An exciton in a dielectric quantum well

Both carriers lie in the midplane of a slab of width L = 0.5, with 7/3 times its surroundings' permittivity, so v = 1/r + 2Σ 0.4ⁿ/√(r² + 0.25n²) over n ≥ 1. In excitonic units the relative motion in the continuum plane has H = −½∇² + V, with V = −v. Enclose E, the second level with angular momentum m = 1.

Bounds are rounded outwards (lower ones down, upper ones up), and coefficients so as to lower each tangent and raise the parabola. Gaps and percentages come from the printed numbers.

On radial functions, with measure r dr, H = −½(d²/dr² + (1/r)d/dr) + 0.5/r² + V. Near 0, v ≈ 1/r + 2.043, and far out v ≈ (7/3)/r − (35/54)/r³. Since V ≥ −(7/3)/r, the Coulomb level with one node, n = 5/2, gives E ≥ −(7/3)²/(2·2.5²) = −98/225. V is convex in 1/r, so it lies above its tangent at r = 2.9, −0.036 − 2.168/r. Hence E ≥ −0.036 − 2.168²/(2·2.5²) ≥ −0.4121. V is concave in r², so it lies below the parabola −0.4955 + 0.003348r² that touches at r = 7. Its frequency is ω = √0.006696, so E ≤ −0.4955 + 4ω ≤ −0.1681.

Some values, each from the unrounded v:
r | r·v | V | tangent | parabola
0.1 | 1.20 | −12.0 | −21.7 | −0.495
0.5 | 1.77 | −3.54 | −4.37 | −0.495
1 | 2.05 | −2.05 | −2.20 | −0.492
2 | 2.22 | −1.11 | −1.12 | −0.482
3 | 2.27 | −0.758 | −0.759 | −0.465
5 | 2.31 | −0.462 | −0.470 | −0.412
7 | 2.32 | −0.332 | −0.346 | −0.331
10 | 2.33 | −0.233 | −0.253 | −0.161
20 | 2.33 | −0.117 | −0.144 | 0.844

Temple's E ≥ ⟨H⟩ − variance/(ρ − ⟨H⟩) needs a floor ρ under all but two levels of m = 1. The tangent at r = 5.5, with n = 7/2, gives −0.0068 − 2.277²/(2·3.5²) ≥ −0.2185. That is used as ρ.

Lehmann's and Ritz's bounds from r (1 + (α − 2/3)r)exp(−αr), with a geometric sequence of α chosen afresh in each row. The moments (uncertified) are Ritz's, and the variance is that of the mixture with the highest Temple bound. Gaps are relative to the binding at the best upper bound.
functions | first α | ratio | ⟨r⟩ | ⟨v⟩ | variance | lower | upper | gap/binding | seconds, given the α
2 | 0.63 | 2 | 4.54 | 0.677 | 2.2e-4 | −0.3708 | −0.3692 | 0.0043 | 0.02
3 | 0.75 | 1.5 | 4.56 | 0.680 | 2.8e-5 | −0.36949 | −0.36930 | 5.1e-4 | 0.02
4 | 0.6 | 2 | 4.46 | 0.690 | 1.4e-5 | −0.369394 | −0.369301 | 2.5e-4 | 0.02
6 | 0.3 | 2 | 4.49 | 0.687 | 6.8e-6 | −0.369389 | −0.369355 | 9.2e-5 | 0.02
9 | 0.5 | 1.3 | 4.51 | 0.684 | 7.5e-8 | −0.36937372 | −0.36937322 | 1.4e-6 | 0.03
13 | 0.7 | 1.2 | 4.51 | 0.684 | 9.8e-10 | −0.3693732411 | −0.3693732347 | 1.7e-8 | 0.05

So −0.3693732411 ≤ E ≤ −0.3693732347. Half of the variance comes from r < 0.61 with two functions, and from r < 0.64 with 13. Relative to the binding energy, the earlier lower bounds fall short of the best upper one by 18% (Coulomb) and 12% (tangent).

Varying L:
L | tangent | parabola | lower | upper
0.175 | −0.4319 | −0.1697 | −0.41214 | −0.41212
0.35 | −0.4222 | −0.169 | −0.38717 | −0.38715
0.5 | −0.4121 | −0.1681 | −0.36938 | −0.36937
0.7 | −0.3971 | −0.1665 | −0.34965 | −0.34964
1.4 | −0.3499 | −0.1593 | −0.30184 | −0.30183